Free energy of the four-state Potts model with couplings of both signs on the square lattice with two types of bond

The infinite square lattice has sites A and B in each cell (x,y). With a bare letter meaning cell 0, the bonds of type 1 are the translates of A–A(0,1) and A–B; those of type 2 are the translates of A–B(−1,0) and B–B(0,1). Each site has one of the colours a, b, c, d, and δᵢⱼ is 1 for equal colours and 0 otherwise. The Boltzmann weight has a factor 3^δᵢⱼ for each bond of type 1 and (1/6)^δᵢⱼ for each bond of type 2. Z sums these weights on a box of N sites with free boundaries. Bound p = lim (ln Z)/N, which is −βf per site.

Bounds are rounded outwards (lower ones down, upper ones up). Gaps and percentages come from the printed numbers, unless stated otherwise.

Label sublattices by x + y mod 2, and give the states a, b, c, d independent probabilities (7/40, 13/40, 7/40, 13/40) on A₀; (13/40, 7/40, 13/40, 7/40) on A₁; (1/13, 11/26, 1/13, 11/26) on B₀; (11/26, 1/13, 11/26, 1/13) on B₁. By Gibbs–Bogoliubov, p is at least any state's entropy plus its mean log weight, here 1.2315 + 0.2647 ln 3 + 0.1641 ln(1/6), so p ≥ 1.2282.

Order the sites by y, then x, then letter, and write the weight as a product of one factor W per site, which depends on that site and on a few earlier ones, its shield. Summing over the last site turns its W into a number R(shield), and so on backwards, so each site multiplies Z by between min R and max R. Moving a positive factor from some sites in one W to their translates in another leaves p unchanged, and can make R more even. Each site is numbered 0, and its shield 1, 2, … is the first k of its list.
A: B(−1,0), A(0,−1), B(0,−1), A(1,−1), B(1,−1), A(−1,0), A(2,−1), B(−2,0)
B: A, B(0,−1), A(1,−1), B(1,−1), A(2,−1), B(−1,0), B(2,−1), A(−1,0)
Shield states are listed up to permuting the colours.

With nothing moved, only the sites that interact with site 0 matter.
A: W = 3^δ₀₂ · (1/6)^δ₀₁, so R(aa) = 1/2 + 3 = 7/2, R(ab) = 1/6 + 3 + 2 = 31/6.
B: W = 3^δ₀₁ · (1/6)^δ₀₂, so R(aa) = 1/2 + 3 = 7/2, R(ab) = 3 + 1/6 + 2 = 31/6.
Hence 7/2 × 7/2 ≤ e^(2p) ≤ 31/6 × 31/6, and 1.252 ≤ p ≤ 1.643.

At k = 3, move factors from 1,2 of A to 0,3 of B; 2,3 of A to 1,0 of B; 1,2 of B to 0,3 of A and 2,3 of B to 1,0 of A.
A: W = 3^δ₀₂ · (1/6)^δ₀₁ · (7/5)^δ₁₂ · (15/14)^δ₂₃ · (3/4)^δ₀₃ · (16/15)^δ₀₁, so R(aaa) = 3/5 + 3×3/2 = 51/10, R(aab) = 56/75 + 21/20 + 2×7/5 = 1379/300, R(aba) = 2/15 + 3 + 2 = 77/15, R(abb) = 4/21 + 135/56 + 2×15/14 = 797/168, R(abc) = 8/45 + 3 + 3/4 + 1 = 887/180.
B: W = 3^δ₀₁ · (1/6)^δ₀₂ · (5/7)^δ₀₃ · (14/15)^δ₀₁ · (4/3)^δ₁₂ · (15/16)^δ₂₃, so R(aaa) = R(aba) = 5/12 + 3×5/4 = 25/6, R(aab) = 28/45 + 20/21 + 2×4/3 = 1336/315, R(abb) = 21/8 + 25/224 + 2×15/16 = 1033/224, R(abc) = 14/5 + 1/6 + 5/7 + 1 = 983/210.
Hence 1379/300 × 25/6 ≤ e^(2p) ≤ 77/15 × 983/210, and 1.476 ≤ p ≤ 1.590.

At k = 4, move factors from 1,2 of A to 0,3 of B; 1,3 of A to 0,4 of B; 2,3 of A to 1,0 of B; 1,2 of B to 0,3 of A; 1,3 of B to 0,4 of A and 2,3 of B to 1,0 of A.
A: W = 3^δ₀₂ · (1/6)^δ₀₁ · (10/7)^δ₁₂ · (13/14)^δ₁₃ · (23/21)^δ₂₃ · (5/7)^δ₀₃ · (11/12)^δ₀₄ · (13/12)^δ₀₁, so R(aaaa) = 4.874, R(aaab) = 4.800, R(aaba) = 4.587, R(aabb) = 4.566, R(aabc) = 4.532, R(abaa) = 4.753, R(abab) = 0.11976 + 2.55357 + 2×0.92857 ≈ 4.530, R(abac) = 4.685, R(abba) = 4.719, R(abbb) = 4.540, R(abbc) = 4.644, R(abca) = 0.166 + 3.000 + 0.714 + 1 = 4.880, R(abcb) = 4.645, R(abcc) = 4.835, R(abcd) = 4.812.
B: W = 3^δ₀₁ · (1/6)^δ₀₂ · (7/10)^δ₀₃ · (14/13)^δ₀₄ · (21/23)^δ₀₁ · (7/5)^δ₁₂ · (12/11)^δ₁₃ · (12/13)^δ₂₃, so R(aaaa) = 4.715, R(aaab) = 4.788, R(aaba) = 0.688 + 0.980 + 2×1.400 = 4.468, R(aabb) = 4.495, R(aabc) = 4.527, R(abaa) = 4.616, R(abab) = 4.469, R(abac) = 4.539, R(abba) = 4.677, R(abbb) = 4.491, R(abbc) = 4.553, R(abca) = 2.9498328 + 0.1666667 + 0.7000000 + 1 ≈ 4.816, R(abcb) = 4.619, R(abcc) = 4.660, R(abcd) = 4.683.
Hence, rounding outwards, 4.530 × 4.468 ≤ e^(2p) ≤ 4.880 × 4.817, and 1.503 ≤ p ≤ 1.579.

Next, arbitrary moved factors are optimized for each side separately, the lower one by a local search. The upper bound is then the Markov entropy decomposition, which replaces the entropy per site by that of a site given its shield. Gaps are relative to Δ = p − 1.2130, the gain over uniformly random states, which is 0.324 at the midpoint of the best bounds.
k | shield states | p ≥ | p ≤ | gap/Δ | time
2 | 4 | 1.252 | 1.643 | 121% | 0.03 s
3 | 10 | 1.492 | 1.567 | 23% | 0.05 s
4 | 30 | 1.521 | 1.551 | 9.3% | 0.05 s
5 | 102 | 1.524 | 1.546 | 6.8% | 0.06 s
6 | 374 | 1.5327 | 1.5419 | 2.8% | 0.1 s
7 | 1,430 | 1.5338 | 1.5403 | 2.0% | 0.6 s
8 | 5,590 | 1.5360 | 1.5384 | 0.74% | 6 s

Adding B(0,−1) for A and A(1,−1) for B at k = 3 divides the gap by 5.2, while adding A(2,−1) for A and B(2,−1) for B at k = 7 removes 29% of it. The Bethe approximation, 1.5581, lies 6.1% of Δ above the best upper bound. At k = 6, the upper bound is 1.643 with nothing moved, no better with one-site factors, 1.5516 with pairs, 1.5424 with triples and 1.5419 with four-site factors, as with all factors. Leaving one site that doesn't interact with site 0 out of a k = 6 shield raises the unrounded upper bound by these shares of Δ: for A, B(0,−1) 19%, A(1,−1) 3.3%, B(1,−1) 0.76%, A(−1,0) 0.63%; for B, A(1,−1) 14%, B(1,−1) 4.9%, A(2,−1) 1.2%, B(−1,0) 0.34%.

The local distribution that attains the k = 8 upper bound has, uncertified, ⟨δᵢⱼ⟩ = 0.458 on type 1 and ⟨δᵢⱼ⟩ = 0.061 on type 2, against 0.265 and 0.164 in the product state. With the weight (1/6)^(δᵢⱼ) changed to w^(δᵢⱼ), w = 5/36 gives p ≤ 1.5282 and w = 1/5 gives p ≤ 1.5504. As p is convex in ln w, with slope ⟨δᵢⱼ⟩ on type 2, chords to p ≥ 1.5360 prove 0.042 ≤ ⟨δᵢⱼ⟩ ≤ 0.079, averaged over bonds of type 2.